Magnetization steps of spins 1/2 on a sawtooth ring of 5 triangles

All 10 sites have spin s = 1/2. H = Σ J Sᵢ·Sⱼ over 15 bonds:
J = 4 on 1–3, 1–9, 3–5, 5–7, 7–9
J = 1 on 1–2, 1–10, 2–3, 3–4, 4–5, 5–6, 6–7, 7–8, 8–9, 9–10
Bound the lowest energy E(S) of each total spin. With M the total Sᶻ, which M are provably the ground state's in H − hM?

Bounds on E(S) are rounded outwards (lower ones down, upper ones up), and the largest ε is rounded up. Gaps, steps and percentages come from the printed numbers.

The polarized state has E(5) = 10×0.25 + 5×1 = 7.5. A magnon Σ uᵢS⁻ᵢ lowers this by ε if εuᵢ = Σⱼ J sⱼ(uᵢ − uⱼ). Here Σⱼ J sⱼ is 5 on {1,3,5,7,9} and 1 on {2,4,6,8,10}, which leads to ε(ε − 2)(ε⁴ − 14ε³ + (221/4)ε² − (135/2)ε + 405/16)² = 0. The largest ε is the top root of ε⁴ − 14ε³ + (221/4)ε² − (135/2)ε + 405/16, just under 8.2493 (2-fold). Magnons are bosons whose hard cores and SᶻSᶻ repulsion (J > 0) only raise the energy, so E(5 − k) ≥ 7.5 − 8.2493k, and ε is the saturation field.

For S = 3, split H − 3M into solvable pieces, whose minima add up to a lower bound. S(A) sums the spins on the sites A, and a ⊗ b → c gives the sizes of two spins and of their sum. M′ is a piece's own M:
  1.5 S₁·S(3,9) is least at 1/2 ⊗ 1 → 1/2: 1.5×(−1) = −1.5; likewise S₃·S(1,5), S₅·S(3,7), S₇·S(5,9) and S₉·S(1,7)
  0.5 S(1,2,3)² − 1.5M′ is least at spin 1/2: 0.5×0.75 − 1.5×(1/2) = −0.375; likewise S(1,9,10)², S(3,4,5)², S(5,6,7)² and S(7,8,9)²
Bonds in several pieces get their full J: 2×1.5 + 1 = 4 on 1–3 (and bonds equivalent by symmetry). The pieces' fields total 2×1.5 = 3 on 1, 3, 5, 7, 9; 1.5 on 2, 4, 6, 8, 10. The field missing on single spins costs at most 5×1.5×(1/2) = 3.75. Subtract the squares' s(s+1) terms, 5.625. The sum is −5×1.5 − 5×0.375 − 3.75 − 5.625 = −18.75, so at M = S, E(S) ≥ −18.75 + 3S.

A moment bound minimizes ⟨H⟩ requiring only ⟨O†O⟩ ≥ 0 for spin polynomials O of a given degree (at degree 3, scalars and vectors on connected sites), and that S² acts as S(S+1) in the moments used. From degree 2 it also uses two facts about a sector's lowest state: ⟨[H, Sᵢ·Sⱼ×Sₖ]⟩ = 0, and ⟨[O, [H, O]]⟩ ≥ 0 for O = Σ c Sᵢ·Sⱼ. At S = 3 the sizes are 7 (<0.1 s), 81 (<0.1 s) and 237 (0.2 s) moments. Certified bounds on E(S), with the pieces retuned for each S:
S | multiplets | magnons ≥ | pieces ≥ | degree 1 ≥ | degree 2 ≥ | degree 3 ≥ | trial ≤
4 | 9 | −0.750 | −1.500 | −12.137 | −0.825 | −0.750 | −0.749
3 | 35 | −8.999 | −9.750 | −13.607 | −7.114 | −7.044 | −7.039
2 | 75 | −17.248 | −11.250 | −14.124 | −8.724 | −8.458 | −8.414
1 | 90 | −25.498 | −11.250 | −14.357 | −8.841 | −8.635 | −8.551
0 | 42 | −33.747 | −11.250 | −14.453 | −8.800 | −8.614 | −8.604

Relative to the spectrum's width, about 7.5 + 8.604 = 16.104, the worst gaps to the trial energies are 156% for magnons (at S = 0), 18% for pieces (at S = 2), 71% for degree 1 (at S = 4), 1.9% for degree 2 (at S = 2) and 0.52% for degree 3 (at S = 1).

M = S is lowest wherever its trial energy − hS is below the lower bound − hS′ of every other spin S′. That proves these steps below saturation:
  M = 1 between h = −8.551 + 8.614 = 0.063 and −8.458 + 8.551 = 0.093
  M = 2 between h = −8.414 + 8.635 = 0.221 and −7.044 + 8.414 = 1.37
  M = 3 between h = −7.039 + 8.458 = 1.419 and −0.75 + 7.039 = 6.289
  M = 4 between h = −0.749 + 7.044 = 6.295 and 7.5 + 0.749 = 8.249
The widest of these, at 3/5 of the full M, spans 59% of the saturation field. The table leaves M = 0 undecided.